He⁺ in a spherical cavity with a Robin wall: local-energy bounds

In atomic units, H = −½∇² − 2/r acts in the 3D continuum region r < 4, with ∂ψ/∂r = −½ψ at r = 4. Bound E, the lowest level with ℓ = 2, from both sides. Levels are counted within that sector.

Bounds are rounded outwards (lower ones down, upper ones up). Gaps come from the printed numbers.

Put r = 4x and write the radial function as r² f(x). On 0 < x < 1,
  Hf = [−x f″ − 6f′ − 16f]/(32x).
The boundary condition is f′(1) = −4f(1). If f > 0 inside, E lies between the extremes of the local energy e = Hf/f (Barta). For e to stay finite, f needs f′(0) = −(8/3)f(0) (the cusp).

For f = a₀ + a₁x + a₂x² that means 8a₀ + 3a₁ = 0 and 4a₀ + 5a₁ + 6a₂ = 0, so f = 9 − 24x + 14x². It has a zero between 0 and 3/4, since f(3/4) = −9/8, and gives no bound.

Degree 4 allows:
  f = 21 − 56x + 64x² − 36x³ + 8x⁴,
  f′ = −56 + 128x − 108x² + 32x³,
  f″ = 128 − 216x + 96x²,
  32x·Hf = −160x² + 288x³ − 128x⁴,
  e = (−5x + 9x² − 4x³)/(21 − 56x + 64x² − 36x³ + 8x⁴).
Expand both polynomials in x^j(1 − x)^(4 − j):
j | numerator | denominator | ratio
0 | 0 | 21 | 0.000
1 | −5 | 28 | −0.179
2 | −6 | 22 | −0.273
3 | −1 | 8 | −0.125
4 | 0 | 1 | 0.000
The denominators are positive, so f has no other zero and e is a weighted mean of the ratios. Rows 2 and 0 prove −0.273 ≤ E ≤ 0.000. Subdivision sharpens that to −0.172 ≤ E ≤ 0.001, with e least near x = 0.65.

Degree 7 does better:
  f = 399 − 1064x + 1330x² − 1062x³ + 609x⁴ − 256x⁵ + 72x⁶ − 10x⁷,
  f′ = −1064 + 2660x − 3186x² + 2436x³ − 1280x⁴ + 432x⁵ − 70x⁶,
  f″ = 2660 − 6372x + 7308x² − 5120x³ + 2160x⁴ − 420x⁵,
  32x·Hf = −1596x + 4208x² − 4932x³ + 3056x⁴ − 656x⁵ − 312x⁶ + 160x⁷,
  e = (−399 + 1052x − 1233x² + 764x³ − 164x⁴ − 78x⁵ + 40x⁶)/(3192 − 8512x + 10640x² − 8496x³ + 4872x⁴ − 2048x⁵ + 576x⁶ − 80x⁷).
Expand both polynomials in x^j(1 − x)^(7 − j):
j | numerator | denominator | ratio
0 | −399 | 3192 | −0.12500
1 | −1741 | 13832 | −0.12587
2 | −3300 | 26600 | −0.12406
3 | −3586 | 28744 | −0.12476
4 | −2363 | 18768 | −0.12591
5 | −915 | 7344 | −0.12459
6 | −198 | 1584 | −0.12500
7 | −18 | 144 | −0.12500
Rows 4 and 2 prove −0.12591 ≤ E ≤ −0.12406. Subdivision sharpens that to −0.12521 ≤ E ≤ −0.12492, with e least near x = 0.12.

The next level in the sector is Δ ≈ 0.972 higher. Polynomials fitted to flatten e about a numerical solution's energy, checked exactly, give:
degree | lower | upper | gap/Δ | seconds
4 | −0.18 | −0.07 | 0.11 | 0.008
6 | −0.1257 | −0.1243 | 0.0014 | 0.01
8 | −0.1250041 | −0.1249958 | 8.5e-6 | 0.01
10 | −0.125000016 | −0.124999984 | 3.3e-8 | 0.02

At E ≈ −0.1250 the eigenfunction's series begins 1 − 2.67x + 3.33x² − 2.67x³ + 1.56x⁴ − 0.711x⁵, and f/399 begins 1 − 2.67x + 3.33x² − 2.66x³ + 1.53x⁴ − 0.642x⁵. The printed f of degree 7 has ⟨r⟩ ≈ 2.968, against 2.968 for the eigenfunction (both uncertified). Its bounds are 3.0e-4 Δ apart, while its mean energy agrees with E to 1e-8 Δ.

The sector's lowest level of H + g/r is concave in g, with slope ⟨1/r⟩. Local-energy bounds put it above −0.08909 at g = 0.1, above −0.16116 at g = −0.1 and below −0.12499 at g = 0. The two chords give 0.3590 ≤ ⟨1/r⟩ ≤ 0.3617.